Counting the levels of the Hellmann pseudopotential

In the continuum in three dimensions, H = −½∇² + V(r) in atomic units, with V(r) = −1/r + 0.5e^(−0.5r)/r. For E = −0.008, −0.014 and −0.03, limit the number N(ℓ) of levels below E with angular momentum ℓ, and the total Σ(2ℓ + 1)N(ℓ).

Limits and their constants are rounded outwards to the digits shown (lower ones down, upper ones up), before being turned into whole counts. The tables' limits and the percentages come from the printed numbers.

In t = ln r, N(ℓ) counts the levels of −d²/dt² − q below −λ², where λ = ℓ + ½ and q = r²(E − V)/0.5. At E = −0.008, q = r(2 − 0.016r − e^(−0.5r)), which peaks at r ≈ 62 and vanishes at 125. As q ≤ 62.5 ≤ 8.5², only ℓ ≤ 7 can count (Hardy). Each nodal interval needs its own share of ∫q₊^p dt, where q₊ = max(q, 0) (Bargmann for p = 1, otherwise Glaser–Martin–Grosse–Thirring):
∫q₊ dt ≈ 123.00, times 1/2, gives N ≤ 61.51/λ
∫q₊² dt ≈ 5193.8, times 3/16, gives N ≤ 973.9/λ³
∫q₊⁴ dt ≈ 1.39485×10⁷, times 945/8192, gives N ≤ 1610000/λ⁷
∫√q₊ dt ≈ 23.845, times 2/π, gives N ≤ 15.19, as V is monotonic (Calogero–Cohn)
Solvable wells in t, with y ∝ r^b, give both limits. Morse's c + A(2y − y²) has ⌈(√A − √(λ² − c))/|b| − ½⌉ levels. A negative count means none. Interval arithmetic proves:
(a) Aimed at ℓ = 0, y = r/62 allows q ≥ −0.74 + 62(2y − y²), so N ≥ ⌈7.374 − √(λ² + 0.74)⌉.
(b) Aimed at ℓ = 5, y = r/62 allows q ≤ 1.99 + 61(2y − y²), so N ≤ ⌈7.311 − √(λ² − 1.99)⌉ for λ² > 1.99.
(c) Aimed at ℓ = 0, y = r/68 allows q ≤ 69(2y − y²), so N ≤ ⌈7.807 − λ⌉.
The table has the three integral limits that depend on λ, which are to be rounded down, and the lettered ones, which are to be rounded up. Then come the range that all the limits prove, Calogero and Cohn's included, and the true N from a validated node count.
ℓ | p=1 | p=2 | p=4 | (a) | (b) | (c) | proved | N
0 | 123.1 | 7800 | 207000000 | 6.37 | none | 7.31 | 7–8 | 7
1 | 41.1 | 289 | 94300 | 5.64 | 6.81 | 6.31 | 6–7 | 6
2 | 24.7 | 62.4 | 2640 | 4.73 | 5.25 | 5.31 | 5–6 | 5
3 | 17.6 | 22.8 | 251 | 3.76 | 4.11 | 4.31 | 4–5 | 4
4 | 13.7 | 10.7 | 43.1 | 2.79 | 3.04 | 3.31 | 3–4 | 3
5 | 11.2 | 5.86 | 10.6 | 1.80 | 1.995 | 2.31 | 2 | 2
6 | 9.47 | 3.55 | 3.29 | 0.81 | 0.97 | 1.31 | 1 | 1
7 | 8.21 | 2.31 | 1.21 | −0.18 | −0.05 | 0.31 | 0 | 0
The total, 140, is bracketed by 7 + 18 + 25 + 28 + 27 + 22 + 13 = 140 and 8 + 21 + 30 + 35 + 36 + 22 + 13 = 165. For ℓ ≤ 7, Bargmann alone allows 960, and all the integrals 439. Numerically, as λ rises from ½, N drops at λ ≈ 1.22, 2.34, 3.39, 4.40, 5.41, 6.41 and 7.41. These have Σλ ≈ 30.58 and Σλ³ ≈ 967.4, which are 50% and 99% of their Lieb–Thirring limits, 61.51 and 973.9.

At E = −0.014, q = r(2 − 0.028r − e^(−0.5r)), which peaks at r ≈ 36 and vanishes at 71.4. As q ≤ 35.72 ≤ 6.5², only ℓ ≤ 5 can count. The integrals are about 69.429, 1686.6, 1485400 and 17.780, so N ≤ 34.72/λ, 316.3/λ³, 171400/λ⁷ and 11.32.
(a) Aimed at ℓ = 4, y = r/36 allows q ≥ −1.41 + 37(2y − y²), so N ≥ ⌈5.582 − √(λ² + 1.41)⌉.
(b) Aimed at ℓ = 0, y = r/33 allows q ≥ −1 + 35(2y − y²), so N ≥ ⌈5.416 − √(λ² + 1)⌉.
(c) Aimed at ℓ = 0, y = r/36 allows q ≤ 36(2y − y²), so N ≤ ⌈5.500 − λ⌉.
ℓ | p=1 | p=2 | p=4 | (a) | (b) | (c) | proved | N
0 | 69.5 | 2540 | 22000000 | 4.29 | 4.29 | 5.00 | 5 | 5
1 | 23.2 | 93.8 | 10100 | 3.66 | 3.61 | 4.00 | 4 | 4
2 | 13.9 | 20.3 | 281 | 2.81 | 2.72 | 3.00 | 3 | 3
3 | 9.92 | 7.38 | 26.7 | 1.88 | 1.77 | 2.00 | 2 | 2
4 | 7.72 | 3.48 | 4.59 | 0.92 | 0.80 | 1.00 | 1 | 1
5 | 6.32 | 1.91 | 1.13 | −0.05 | −0.18 | 0.00 | 0 | 0
The total is exactly 5 + 12 + 15 + 14 + 9 = 55.

At E = −0.03, q = r(2 − 0.06r − e^(−0.5r)), which peaks at r ≈ 17 and vanishes at 33.3. As q ≤ 16.67 ≤ 4.5², only ℓ ≤ 3 can count. The integrals are about 31.333, 357.29, 69206 and 11.822, so N ≤ 15.67/λ, 67.00/λ³, 7984/λ⁷ and 7.53.
(a) Aimed at ℓ = 0, y = r/17 allows q ≥ −1.52 + 18(2y − y²), so N ≥ ⌈3.742 − √(λ² + 1.52)⌉.
(b) Aimed at ℓ = 0, y = r/17 allows q ≤ 17(2y − y²), so N ≤ ⌈3.624 − λ⌉.
ℓ | p=1 | p=2 | p=4 | (a) | (b) | proved | N
0 | 31.4 | 536 | 1030000 | 2.41 | 3.13 | 3–4 | 3
1 | 10.5 | 19.9 | 468 | 1.80 | 2.13 | 2–3 | 2
2 | 6.27 | 4.29 | 13.1 | 0.95 | 1.13 | 1–2 | 2
3 | 4.48 | 1.57 | 1.25 | 0.03 | 0.13 | 1 | 1
The total, 26, is bracketed by 3 + 6 + 5 + 7 = 21 and 4 + 9 + 10 + 7 = 30.

Where the rounded working above lands on a short decimal, the bound is taken one unit further out, to allow for the digits not shown.